Example 1. Bounding the singlet–triplet gap: methyl nitrite with its C–O2–N–O4 dihedral at 150°, in the valence orbitals of 6-31G

Methyl nitrite (CH₃NO₂, SMILES CON=O, with its heavy atoms numbered from the left), turned about its O2–N bond so that the dihedral C–O2–N–O4 is 150° (from 0°). Its nuclei are fixed at these points, in Å:
C 0.841 −0.02 −1.431
O2 −0.205 −0.244 −0.491
N 0.046 −0.055 0.804
O4 −0.877 0.295 1.484
H5 1.683 −0.683 −1.216
H6 0.415 −0.232 −2.406
H7 1.184 1.016 −1.367
We keep 24 electrons in 19 localized RHF/6-31G valence orbitals, freeze 8 core electrons and leave out everything beyond the span of the intrinsic atomic orbitals (built on a minimal ANO-RCC basis). Filled in Hartree–Fock: 1 = σ(C–O2), 2 = σ(C–H5), 3 = σ(C–H6), 4 = σ(C–H7), 5 = sp(O2), 6 = p(O2), 7 = σ(O2–N), 8 = sp(N), 9 = σ(N–O4), 10 = π(N–O4), 11 = sp(O4), 12 = p(O4). Empty: 13 = σ*(C–O2), 14 = σ*(C–H5), 15 = σ*(C–H6), 16 = σ*(C–H7), 17 = σ*(O2–N), 18 = σ*(N–O4), 19 = π*(N–O4).

H is the Hamiltonian in these orbitals, defined by its integrals rounded to doubles, and E(singlet) and E(triplet) are its lowest energies at those spins, in this finite basis and not the continuum. Energies are in millihartree, measured from the Hartree–Fock energy, rounded to −243.52216 hartree. Hartree–Fock means the solution that our iterations reach, which need not be the lowest. Bounds are proved, rounding errors included, and other numbers are only computed. The bounds on each energy are rounded outwards, and their sums and differences come from the printed numbers. A solve can stop short of its optimum, usually by under 0.1 millihartree, so two solves of the same program can differ slightly. We want D = E(triplet) − E(singlet).

On the diagonal of the Fock matrix, the highest occupied orbitals are p(O4) at −570, p(O2) at −588 and π(N–O4) at −606, and the lowest empty ones are π*(N–O4) at 127, σ*(C–O2) at 456 and σ*(O2–N) at 490. For E(triplet), the part of Hartree–Fock below is played by a low determinant that we get from it by removing 10↓ and adding 19↑.

A lower bound L comes from a semidefinite program that writes H − L as a sum of squares, plus terms that vanish at this electron number and spin. The P, Q and G conditions supply the squares O†O in which O is a sum of terms a_p a_q (P), of terms a†_p a†_q (Q), or of terms a†_p a_q and a constant (G). The T2′ condition supplies (C + u)†(C + u) + (C + v)(C + v)†, whose three-body parts cancel. Here C is a sum of cubic terms a†_p a_q a_r, and u and v are sums of single annihilators. For a singlet we use the doublet part of T2′, in which C has spin ½, and otherwise its terms that change S_z by ½, in the state with S_z = S. The dual program minimizes the energy over one- and two-electron density matrices that give the vanishing terms a zero mean and no allowed square a negative one. No real state need have these relaxed density matrices. A square's mean is a quadratic form in its coefficients, so each condition says that this form's matrix has no negative eigenvalue. To write it, we normal-order the terms with respect to Hartree–Fock, and count distinct products of spin-orbital operators as orthonormal.

Upper bounds come from selected-CI trial states. For each energy we try two or more choices of orbitals and starting point, suggested by a rough solve with T2′ in full, and keep the most promising.

Errors don't cancel when we bound each energy separately: a lower bound on D needs lower bounds on the energies that it adds and upper bounds on those that it subtracts. We first compute a series of bounds on each energy, from cheap to costly. To see which of them matter for D, we then start from the cheapest and bring in the others one at a time. Each step goes where the slack is, as judged from the bounds already in use. We estimate each energy as its trial state's plus the second-order perturbation correction, and a bound's slack as its distance from that estimate. If a lower bound passes the estimate, we measure the slack from that bound instead. Where a second-order correction has too many terms to sum, we estimate it from a random sample of them. Until the sign of D is proved, we aim to prove the sign of its present estimate. A lower bound is raised by allowing T2′ on more index triples pqr, with any u and v. Occupied means filled or half filled in Hartree–Fock. We give the lowest eigenvalue of that T2′ matrix at the previous lower bound's relaxed density matrices, in thousandths. A negative eigenvalue is a violation, and any above −0.05 is shown as 0.

We start with the smallest trial states, and the lower bounds from P, Q and G alone:
energy | determinants | in | upper bound | correction | estimate | lower bound
E(singlet) | 999 | localized orbitals | −213.15 | −38.76 | −251.91 | −312.30
E(triplet) | 997 | localized orbitals | −106.56 | −32.92 | −139.48 | −210.98
So D ≥ −210.98 + 213.15 = 2.17 and D ≤ −106.56 + 312.30 = 205.74, and we estimate D ≈ 112.43.

That already proves that the singlet lies below the triplet. We go on to narrow the interval.

Step 1. The slack that we can reduce is 60.39 below E(singlet), 38.76 above E(singlet), 71.50 below E(triplet) and 32.92 above E(triplet).
We take the next lower bound on E(triplet), which allows T2′ on the 3211 triples with q and r occupied, where the lowest eigenvalue is −35.3. Then E(triplet) ≥ −182.15, which gains 28.83.
So D ≥ −182.15 + 213.15 = 31.00.

Step 2. The slack that we can reduce is 60.39 below E(singlet), 38.76 above E(singlet), 42.67 below E(triplet) and 32.92 above E(triplet).
We take the next lower bound on E(singlet), which allows T2′ on the 2736 triples with q and r occupied, where the lowest eigenvalue is −21.1. Then E(singlet) ≥ −284.66, which gains 27.64.
So D ≤ −106.56 + 284.66 = 178.10.

Step 3. The slack that we can reduce is 32.75 below E(singlet), 38.76 above E(singlet), 42.67 below E(triplet) and 32.92 above E(triplet).
We take the next lower bound on E(triplet), which allows T2′ on the 6175 triples with q or r occupied, where the lowest eigenvalue is −21.1. Then E(triplet) ≥ −160.65, which gains 21.50.
So D ≥ −160.65 + 213.15 = 52.50.

Step 4. The slack that we can reduce is 32.75 below E(singlet), 38.76 above E(singlet), 21.17 below E(triplet) and 32.92 above E(triplet).
We take the next trial state for E(singlet), of about 20,000 determinants. Then E(singlet) ≤ −245.71, which gains 32.56, and the correction of −4.11 makes the estimate −249.82.
So D ≥ −160.65 + 245.71 = 85.06.

Step 5. The slack that we can reduce is 34.84 below E(singlet), 4.11 above E(singlet), 21.17 below E(triplet) and 32.92 above E(triplet).
We take the next lower bound on E(singlet), which allows T2′ on the 5928 triples with q or r occupied, where the lowest eigenvalue is −17.7. Then E(singlet) ≥ −259.04, which gains 25.62.
So D ≤ −106.56 + 259.04 = 152.48.

Step 6. The slack that we can reduce is 9.22 below E(singlet), 4.11 above E(singlet), 21.17 below E(triplet) and 32.92 above E(triplet).
We take the next trial state for E(triplet), of about 10,000 determinants. Then E(triplet) ≤ −143.66, which gains 37.10, and the correction of −9.38 makes the estimate −153.04.
So D ≤ −143.66 + 259.04 = 115.38.

Step 7. The slack that we can reduce is 9.22 below E(singlet), 4.11 above E(singlet), 7.61 below E(triplet) and 9.38 above E(triplet).
We take the next trial state for E(triplet), of about 200,000 determinants. Then E(triplet) ≤ −153.07, which gains 9.41, and the correction of −1.88 makes the estimate −154.95.
So D ≤ −153.07 + 259.04 = 105.97.

Step 8. The slack that we can reduce is 9.22 below E(singlet), 4.11 above E(singlet), 5.70 below E(triplet) and 1.88 above E(triplet).
We take the next lower bound on E(singlet), which allows T2′ on all 6859 triples, where the lowest eigenvalue is −2.9. Then E(singlet) ≥ −252.65, which gains 6.39.
So D ≤ −153.07 + 252.65 = 99.58.

Step 9. The slack that we can reduce is 4.11 above E(singlet), 5.70 below E(triplet) and 1.88 above E(triplet).
We take the next lower bound on E(triplet), which allows T2′ on all 6859 triples, where the lowest eigenvalue is −1.7. Then E(triplet) ≥ −156.71, which gains 3.94.
So D ≥ −156.71 + 245.71 = 89.00.

Step 10. The slack that we can reduce is 4.11 above E(singlet) and 1.88 above E(triplet).
We take the next trial state for E(singlet), of about 100,000 determinants. Then E(singlet) ≤ −248.61, which gains 2.90, and the correction of −1.61 makes the estimate −250.22.
So D ≥ −156.71 + 248.61 = 91.90.

Step 11. The slack that we can reduce is 1.61 above E(singlet) and 1.88 above E(triplet).
We take the next trial state for E(triplet), of about 1 million determinants. Then E(triplet) ≤ −154.29, which gains 1.22, and the correction of −0.43 makes the estimate −154.72.
So D ≤ −154.29 + 252.65 = 98.36.

Step 12. The slack that we can reduce is 1.61 above E(singlet) and 0.43 above E(triplet).
We take the next trial state for E(singlet), of about 1 million determinants. Then E(singlet) ≤ −250.01, which gains 1.40, and the correction of −0.26 makes the estimate −250.27.
So D ≥ −156.71 + 250.01 = 93.30.

Step 13. The slack that we can reduce is 0.26 above E(singlet) and 0.43 above E(triplet).
We take the next trial state for E(triplet), of about 1.8 million determinants. Then E(triplet) ≤ −154.49, which gains 0.20, and the correction of −0.24 makes the estimate −154.73.
So D ≤ −154.49 + 252.65 = 98.16.

Step 14. The slack that we can reduce is 0.26 above E(singlet).
We take the next trial state for E(singlet), of about 1.8 million determinants. Then E(singlet) ≤ −250.13, which gains 0.12, and the correction of −0.14 makes the estimate −250.27.
So D ≥ −156.71 + 250.13 = 93.42.

In the end 93.42 ≤ D ≤ 98.16, which is about 2.54 to 2.67 eV. The estimated slack that remains is 4.36 in the lower bounds and 0.38 in the upper bounds.

From the best trial state for E(singlet) to that for E(triplet), the occupations that change most are π*(N–O4) by +0.91, p(O4) by −0.50 and sp(N) by −0.35.

Example 2. Bounding the singlet–triplet gap: nitromethane with its C–H7 bond stretched to 2.65 Å, in 6-31G

The definitions and methods carry over from above, with every symbol now referring to this example.

Nitromethane (CH₃NO₂, SMILES C[N+](=O)[O-], with its heavy atoms numbered from the left), with its C–H7 bond stretched from 1.09 to 2.65 Å. Its nuclei are fixed at these points, in Å:
C −0.025 0.094 −1.278
N −0.015 0.033 0.189
O3 −0.011 1.081 0.783
O4 −0.027 −1.062 0.694
H5 −1.064 0.115 −1.61
H6 0.471 1.005 −1.605
H7 1.151 −2.07 −2.257
We keep 24 electrons in 38 localized RHF/6-31G orbitals, and freeze 8 core electrons. Filled in Hartree–Fock: 1 = σ(C–N), 2 = σ(C–H5), 3 = σ(C–H6), 4 = σ(C–H7), 5 = σ(N–O3), 6 = π(N–O3), 7 = σ(N–O4), 8 = π(N–O4), 9 = s(O3), 10 = p(O3), 11 = s(O4), 12 = p(O4). Empty: 13 = σ*(C–N), 14 = σ*(C–H5), 15 = σ*(C–H6), 16 = σ*(C–H7), 17 = σ*(N–O3), 18 = π*(O3–N–O4), 19 = σ*(N–O4). Outer (empty, and beyond the valence shells): 20–23 = s, px, py, pz on C; 24–27 = s, px, py, pz on N; 28–31 = s, px, py, pz on O3; 32–35 = s, px, py, pz on O4; 36 = s on H5; 37 = s on H6; 38 = s on H7.

Energies are in millihartree, measured from the Hartree–Fock energy, rounded to −243.26456 hartree. We want D = E(triplet) − E(singlet).

On the diagonal of the Fock matrix, the highest occupied orbitals are σ(C–H7) at −385, p(O4) at −551 and p(O3) at −553, and the lowest empty ones are σ*(C–H7) at −30, π*(O3–N–O4) at 120 and σ*(C–N) at 433. For E(triplet), the part of Hartree–Fock below is played by a low determinant that we get from it by removing 4↓ and adding 16↑.

Occupied means filled or half filled in Hartree–Fock, and outer orbitals are the empty ones beyond the valence shells.

We start with the smallest trial states, and the lower bounds from P, Q and G alone:
energy | determinants | in | upper bound | correction | estimate | lower bound
E(singlet) | 2,000 | localized orbitals | −433.57 | −149.13 | −582.70 | −765.56
E(triplet) | 3,000 | localized orbitals | −441.34 | −114.71 | −556.05 | −740.99
So D ≥ −740.99 + 433.57 = −307.42 and D ≤ −441.34 + 765.56 = 324.22, and we estimate D ≈ 26.65.

Step 1, aiming to prove D > 0. The slack that we can reduce is 149.13 above E(singlet) and 184.94 below E(triplet).
We take the next lower bound on E(triplet), which allows T2′ on the 14872 triples with at least two indices occupied, where the lowest eigenvalue is −46.5. Then E(triplet) ≥ −658.39, which gains 82.60.
So D ≥ −658.39 + 433.57 = −224.82.

Step 2, aiming to prove D > 0. The slack that we can reduce is 149.13 above E(singlet) and 102.34 below E(triplet).
We take the next trial state for E(singlet), of about 20,000 determinants. Then E(singlet) ≤ −522.31, which gains 88.74, and the correction of −69.05 makes the estimate −591.36.
So D ≥ −658.39 + 522.31 = −136.08.

Step 3, aiming to prove D > 0. The slack that we can reduce is 69.05 above E(singlet) and 102.34 below E(triplet).
We take the next lower bound on E(triplet), which allows T2′ on the 39247 triples with at least one index occupied, where the lowest eigenvalue is −13.3. Then E(triplet) ≥ −597.64, which gains 60.75.
So D ≥ −597.64 + 522.31 = −75.33.

Step 4, aiming to prove D > 0. The slack that we can reduce is 69.05 above E(singlet) and 41.59 below E(triplet).
We take the next trial state for E(singlet), of about 100,000 determinants. Then E(singlet) ≤ −549.63, which gains 27.32, and the correction of −45.01 makes the estimate −594.64.
So D ≥ −597.64 + 549.63 = −48.01.

Step 5, aiming to prove D > 0. The slack that we can reduce is 45.01 above E(singlet) and 41.59 below E(triplet).
We take the next trial state for E(singlet), of about 500,000 determinants. Then E(singlet) ≤ −567.57, which gains 17.94, and the correction of −26.00 makes the estimate −593.57.
So D ≥ −597.64 + 567.57 = −30.07.

Step 6, aiming to prove D > 0. The slack that we can reduce is 26.00 above E(singlet) and 41.59 below E(triplet).
We take the next lower bound on E(triplet), which allows T2′ on all 54872 triples, where the lowest eigenvalue is −3.6. Then E(triplet) ≥ −591.10, which gains 6.54.
So D ≥ −591.10 + 567.57 = −23.53.

Step 7, aiming to prove D > 0. The slack that we can reduce is 26.00 above E(singlet).
We take the next trial state for E(singlet), of about 2.2 million determinants. Then E(singlet) ≤ −579.54, which gains 11.97, and the correction of −18.76 makes the estimate −598.30.
So D ≥ −591.10 + 579.54 = −11.56.

We have no more bounds that could help to prove D > 0. We narrow the interval from its other side.

Step 8. The slack that we can reduce is 167.26 below E(singlet) and 114.71 above E(triplet).
We take the next lower bound on E(singlet), which allows T2′ on the 12960 triples with at least two indices occupied, where the lowest eigenvalue is −47.5. Then E(singlet) ≥ −691.02, which gains 74.54.
So D ≤ −441.34 + 691.02 = 249.68.

Step 9. The slack that we can reduce is 92.72 below E(singlet) and 114.71 above E(triplet).
We take the next trial state for E(triplet), of about 60,000 determinants. Then E(triplet) ≤ −522.04, which gains 80.70, and the correction of −49.71 makes the estimate −571.75.
So D ≤ −522.04 + 691.02 = 168.98.

Step 10. The slack that we can reduce is 92.72 below E(singlet) and 49.71 above E(triplet).
We take the next lower bound on E(singlet), which allows T2′ on the 37296 triples with at least one index occupied, where the lowest eigenvalue is −21.2. Then E(singlet) ≥ −616.85, which gains 74.17.
So D ≤ −522.04 + 616.85 = 94.81.

Step 11. The slack that we can reduce is 18.55 below E(singlet) and 49.71 above E(triplet).
We take the next trial state for E(triplet), of about 1.2 million determinants. Then E(triplet) ≤ −557.66, which gains 35.62, and the correction of −26.34 makes the estimate −584.00.
So D ≤ −557.66 + 616.85 = 59.19.

Step 12. The slack that we can reduce is 18.55 below E(singlet) and 26.34 above E(triplet).
We take the next trial state for E(triplet), of about 2.4 million determinants. Then E(triplet) ≤ −563.16, which gains 5.50, and the correction of −17.29 makes the estimate −580.45.
So D ≤ −563.16 + 616.85 = 53.69.

Step 13. The slack that we can reduce is 18.55 below E(singlet).
We take the next lower bound on E(singlet), which allows T2′ on all 54872 triples, where the lowest eigenvalue is −5.6. Then E(singlet) ≥ −607.35, which gains 9.50.
So D ≤ −563.16 + 607.35 = 44.19.

In the end −11.56 ≤ D ≤ 44.19, which is about −0.31 to 1.20 eV, and its sign stays unproved. The estimated slack that remains is 19.70 in the lower bounds and 36.05 in the upper bounds.

From the best trial state for E(singlet) to that for E(triplet), the occupations that change most are σ*(C–H7) by +0.46 and σ(C–H7) by −0.44.

Example 3. Bounding the singlet–triplet gap: carbamic acid with its H5–N–C–O3 dihedral at 0°, in the valence orbitals of 6-31G

The definitions and methods carry over from above, with every symbol now referring to this example.

Carbamic acid (CH₃NO₂, SMILES NC(=O)O, with its heavy atoms numbered from the left), turned about its N–C bond so that the dihedral H5–N–C–O3 is 0° (from 180°). Its nuclei are fixed at these points, in Å:
N −0.105 0.336 −1.235
C −0.107 −0.043 0.059
O3 −1.06 −0.456 0.664
O4 1.121 0.098 0.609
H5 −0.947 0.287 −1.778
H6 0.748 0.667 −1.647
H7 1.087 −0.181 1.534
We keep 24 electrons in 19 localized RHF/6-31G valence orbitals, freeze 8 core electrons and leave out everything beyond the span of the intrinsic atomic orbitals (built on a minimal ANO-RCC basis). Filled in Hartree–Fock: 1 = p(N), 2 = σ(N–C), 3 = σ(N–H5), 4 = σ(N–H6), 5 = σ(C–O3), 6 = π(C–O3), 7 = σ(C–O4), 8 = sp(O3), 9 = p(O3), 10 = sp(O4), 11 = p(O4), 12 = σ(O4–H7). Empty: 13 = σ*(N–C), 14 = σ*(N–H5), 15 = σ*(N–H6), 16 = σ*(C–O3), 17 = π*(C–O3), 18 = σ*(C–O4), 19 = σ*(O4–H7).

Energies are in millihartree, measured from the Hartree–Fock energy, rounded to −243.70675 hartree. We want D = E(triplet) − E(singlet).

On the diagonal of the Fock matrix, the highest occupied orbitals are p(N) at −487, p(O3) at −503 and π(C–O3) at −531, and the lowest empty ones are π*(C–O3) at 260, σ*(O4–H7) at 509 and σ*(N–H6) at 581. For E(triplet), the part of Hartree–Fock below is played by a low determinant that we get from it by removing 6↓ and adding 17↑.

Occupied means filled or half filled in Hartree–Fock.

We start with the smallest trial states, and the lower bounds from P, Q and G alone:
energy | determinants | in | upper bound | correction | estimate | lower bound
E(singlet) | 3,000 | localized orbitals | −198.03 | −9.21 | −207.24 | −262.95
E(triplet) | 997 | localized orbitals | 111.21 | −31.21 | 80.00 | 8.53
So D ≥ 8.53 + 198.03 = 206.56 and D ≤ 111.21 + 262.95 = 374.16, and we estimate D ≈ 287.24.

That already proves that the singlet lies below the triplet. We go on to narrow the interval.

Step 1. The slack that we can reduce is 55.71 below E(singlet), 9.21 above E(singlet), 71.47 below E(triplet) and 31.21 above E(triplet).
We take the next lower bound on E(triplet), which allows T2′ on the 5239 triples with at least two indices occupied, where the lowest eigenvalue is −45.0. Then E(triplet) ≥ 59.57, which gains 51.04.
So D ≥ 59.57 + 198.03 = 257.60.

Step 2. The slack that we can reduce is 55.71 below E(singlet), 9.21 above E(singlet), 20.43 below E(triplet) and 31.21 above E(triplet).
We take the next lower bound on E(singlet), which allows T2′ on the 4752 triples with at least two indices occupied, where the lowest eigenvalue is −22.9. Then E(singlet) ≥ −222.38, which gains 40.57.
So D ≤ 111.21 + 222.38 = 333.59.

Step 3. The slack that we can reduce is 15.14 below E(singlet), 9.21 above E(singlet), 20.43 below E(triplet) and 31.21 above E(triplet).
We take the next trial state for E(triplet), of about 20,000 determinants. Then E(triplet) ≤ 82.38, which gains 28.83, and the correction of −3.63 makes the estimate 78.75.
So D ≤ 82.38 + 222.38 = 304.76.

Step 4. The slack that we can reduce is 15.14 below E(singlet), 9.21 above E(singlet), 19.18 below E(triplet) and 3.63 above E(triplet).
We take the next lower bound on E(triplet), which allows T2′ on the 6643 triples with at least one index occupied, where the lowest eigenvalue is −4.7. Then E(triplet) ≥ 72.86, which gains 13.29.
So D ≥ 72.86 + 198.03 = 270.89.

Step 5. The slack that we can reduce is 15.14 below E(singlet), 9.21 above E(singlet), 5.89 below E(triplet) and 3.63 above E(triplet).
We take the next lower bound on E(singlet), which allows T2′ on the 6516 triples with at least one index occupied, where the lowest eigenvalue is −4.4. Then E(singlet) ≥ −211.19, which gains 11.19.
So D ≤ 82.38 + 211.19 = 293.57.

Step 6. The slack that we can reduce is 3.95 below E(singlet), 9.21 above E(singlet), 5.89 below E(triplet) and 3.63 above E(triplet).
We take the next trial state for E(singlet), of about 30,000 determinants. Then E(singlet) ≤ −205.68, which gains 7.65, and the correction of −2.33 makes the estimate −208.01.
So D ≥ 72.86 + 205.68 = 278.54.

Step 7. The slack that we can reduce is 3.18 below E(singlet), 2.33 above E(singlet), 5.89 below E(triplet) and 3.63 above E(triplet).
We take the next lower bound on E(triplet), which allows T2′ on all 6859 triples, where the lowest eigenvalue is −0.6. Then E(triplet) ≥ 73.73, which gains 0.87.
So D ≥ 73.73 + 205.68 = 279.41.

Step 8. The slack that we can reduce is 3.18 below E(singlet), 2.33 above E(singlet) and 3.63 above E(triplet).
We take the next trial state for E(triplet), of about 400,000 determinants. Then E(triplet) ≤ 78.38, which gains 4.00, and the correction of −0.43 makes the estimate 77.95.
So D ≤ 78.38 + 211.19 = 289.57.

Step 9. The slack that we can reduce is 3.18 below E(singlet), 2.33 above E(singlet) and 0.43 above E(triplet).
We take the next lower bound on E(singlet), which allows T2′ on all 6859 triples, where the lowest eigenvalue is −1.2. Then E(singlet) ≥ −210.06, which gains 1.13.
So D ≤ 78.38 + 210.06 = 288.44.

Step 10. The slack that we can reduce is 2.33 above E(singlet) and 0.43 above E(triplet).
We take the next trial state for E(singlet), of about 300,000 determinants. Then E(singlet) ≤ −207.79, which gains 2.11, and the correction of −0.47 makes the estimate −208.26.
So D ≥ 73.73 + 207.79 = 281.52.

Step 11. The slack that we can reduce is 0.47 above E(singlet) and 0.43 above E(triplet).
We take the next trial state for E(singlet), of about 2.1 million determinants. Then E(singlet) ≤ −208.20, which gains 0.41, and the correction of −0.07 makes the estimate −208.27.
So D ≥ 73.73 + 208.20 = 281.93.

Step 12. The slack that we can reduce is 0.43 above E(triplet).
We take the next trial state for E(triplet), of about 2 million determinants. Then E(triplet) ≤ 78.00, which gains 0.38, and the correction of −0.08 makes the estimate 77.92.
So D ≤ 78.00 + 210.06 = 288.06.

In the end 281.93 ≤ D ≤ 288.06, which is about 7.67 to 7.84 eV. The estimated slack that remains is 5.98 in the lower bounds and 0.15 in the upper bounds.

From the best trial state for E(singlet) to that for E(triplet), the occupations that change most are π*(C–O3) by +0.94, π(C–O3) by −0.65 and p(N) by −0.28.

Example 4. Bounding the quartet–doublet gap: BeC⁻ at 3.30 Å, in 6-31G

The definitions and methods carry over from above, with every symbol now referring to this example.

BeC⁻, with its nuclei 3.30 Å apart along z. We keep 7 electrons in 16 localized ROHF/6-31G orbitals of the quartet, and freeze 4 core electrons. Filled in Hartree–Fock: 1 = s(Be), 2 = s(C). Half filled: 3 = σ(Be–C), 4 = px(C), 5 = py(C). Empty: 6 = px(Be), 7 = py(Be), 8 = σ*(Be–C). Outer (empty, and beyond the valence shells): 9–12 = s, px, py, pz on Be; 13–16 = s, px, py, pz on C.

H is the Hamiltonian in these orbitals, defined by its integrals rounded to doubles, and E(quartet) and E(doublet) are its lowest energies at those spins, in this finite basis and not the continuum. Energies are in millihartree, measured from the Hartree–Fock energy, rounded to −52.24956 hartree. We want D = E(doublet) − E(quartet).

On the diagonal of the Fock matrix, the highest occupied orbitals are σ(Be–C)↑ at −53, px(C)↑ at −74 and py(C)↑ at −74, and the lowest empty ones are px(Be)↑ at 272, py(Be)↑ at 272 and px(Be)↓ at 279. For E(doublet), the part of Hartree–Fock below is played by a low determinant that we get from it by removing 3↑ and adding 3↓.

We take the state with S_z = S, and use the terms of T2′ that change S_z by ½.

Occupied means filled or half filled in Hartree–Fock, and outer orbitals are the empty ones beyond the valence shells.

We start with the smallest trial states, and the lower bounds from P, Q and G alone:
energy | determinants | in | upper bound | correction | estimate | lower bound
E(quartet) | 3,000 | localized orbitals | −84.08 | −0.67 | −84.75 | −100.93
E(doublet) | 3,000 | localized orbitals | −30.30 | −3.31 | −33.61 | −92.02
So D ≥ −92.02 + 84.08 = −7.94 and D ≤ −30.30 + 100.93 = 70.63, and we estimate D ≈ 51.14.

Step 1, aiming to prove D > 0. The slack that we can reduce is 0.67 above E(quartet) and 58.41 below E(doublet).
We take the next lower bound on E(doublet), which allows T2′ on the 400 triples with q and r occupied, where the lowest eigenvalue is −42.0. Then E(doublet) ≥ −84.06, which gains 7.96.
So D ≥ −84.06 + 84.08 = 0.02.

That proves that the quartet lies below the doublet. We go on to narrow the interval.

Step 2. The slack that we can reduce is 16.18 below E(quartet), 0.67 above E(quartet), 50.45 below E(doublet) and 3.31 above E(doublet).
We take the next lower bound on E(doublet), which allows T2′ on the 2765 triples with at least one index occupied, where the lowest eigenvalue is −76.2. Then E(doublet) ≥ −61.47, which gains 22.59.
So D ≥ −61.47 + 84.08 = 22.61.

Step 3. The slack that we can reduce is 16.18 below E(quartet), 0.67 above E(quartet), 27.86 below E(doublet) and 3.31 above E(doublet).
We take the next lower bound on E(doublet), which allows T2′ on all 4096 triples, where the lowest eigenvalue is −21.4. Then E(doublet) ≥ −56.88, which gains 4.59.
So D ≥ −56.88 + 84.08 = 27.20.

Step 4. The slack that we can reduce is 16.18 below E(quartet), 0.67 above E(quartet) and 3.31 above E(doublet).
We take the next lower bound on E(quartet), which allows T2′ on the 400 triples with q and r occupied, where the lowest eigenvalue is −10.9. Then E(quartet) ≥ −98.94, which gains 1.99.
So D ≤ −30.30 + 98.94 = 68.64.

Step 5. The slack that we can reduce is 14.19 below E(quartet), 0.67 above E(quartet) and 3.31 above E(doublet).
We take the next lower bound on E(quartet), which allows T2′ on the 2765 triples with at least one index occupied, where the lowest eigenvalue is −48.5. Then E(quartet) ≥ −87.20, which gains 11.74.
So D ≤ −30.30 + 87.20 = 56.90.

Step 6. The slack that we can reduce is 2.45 below E(quartet), 0.67 above E(quartet) and 3.31 above E(doublet).
We take the next trial state for E(doublet), of about 15,000 determinants. Then E(doublet) ≤ −33.61, which gains 3.31, and the correction of −0.24 makes the estimate −33.85.
So D ≤ −33.61 + 87.20 = 53.59.

Step 7. The slack that we can reduce is 2.45 below E(quartet), 0.67 above E(quartet) and 0.24 above E(doublet).
We take the next lower bound on E(quartet), which allows T2′ on all 4096 triples, where the lowest eigenvalue is −1.3. Then E(quartet) ≥ −86.32, which gains 0.88.
So D ≤ −33.61 + 86.32 = 52.71.

Step 8. The slack that we can reduce is 0.67 above E(quartet) and 0.24 above E(doublet).
We take the next trial state for E(quartet), of about 30,000 determinants. Then E(quartet) ≤ −84.80, which gains 0.72, and the correction of −0.01 makes the estimate −84.81.
So D ≥ −56.88 + 84.80 = 27.92.

Step 9. The slack that we can reduce is 0.24 above E(doublet).
We take the next trial state for E(doublet), of about 75,000 determinants. Then E(doublet) ≤ −33.87, which gains 0.26, and the correction of −0.01 makes the estimate −33.88.
So D ≤ −33.87 + 86.32 = 52.45.

In the end 27.92 ≤ D ≤ 52.45, which is about 0.76 to 1.43 eV. The estimated slack that remains is 24.51 in the lower bounds and 0.02 in the upper bounds.

From the best trial state for E(quartet) to that for E(doublet), the occupations that change most are σ*(Be–C) by +0.18 and σ(Be–C) by −0.13.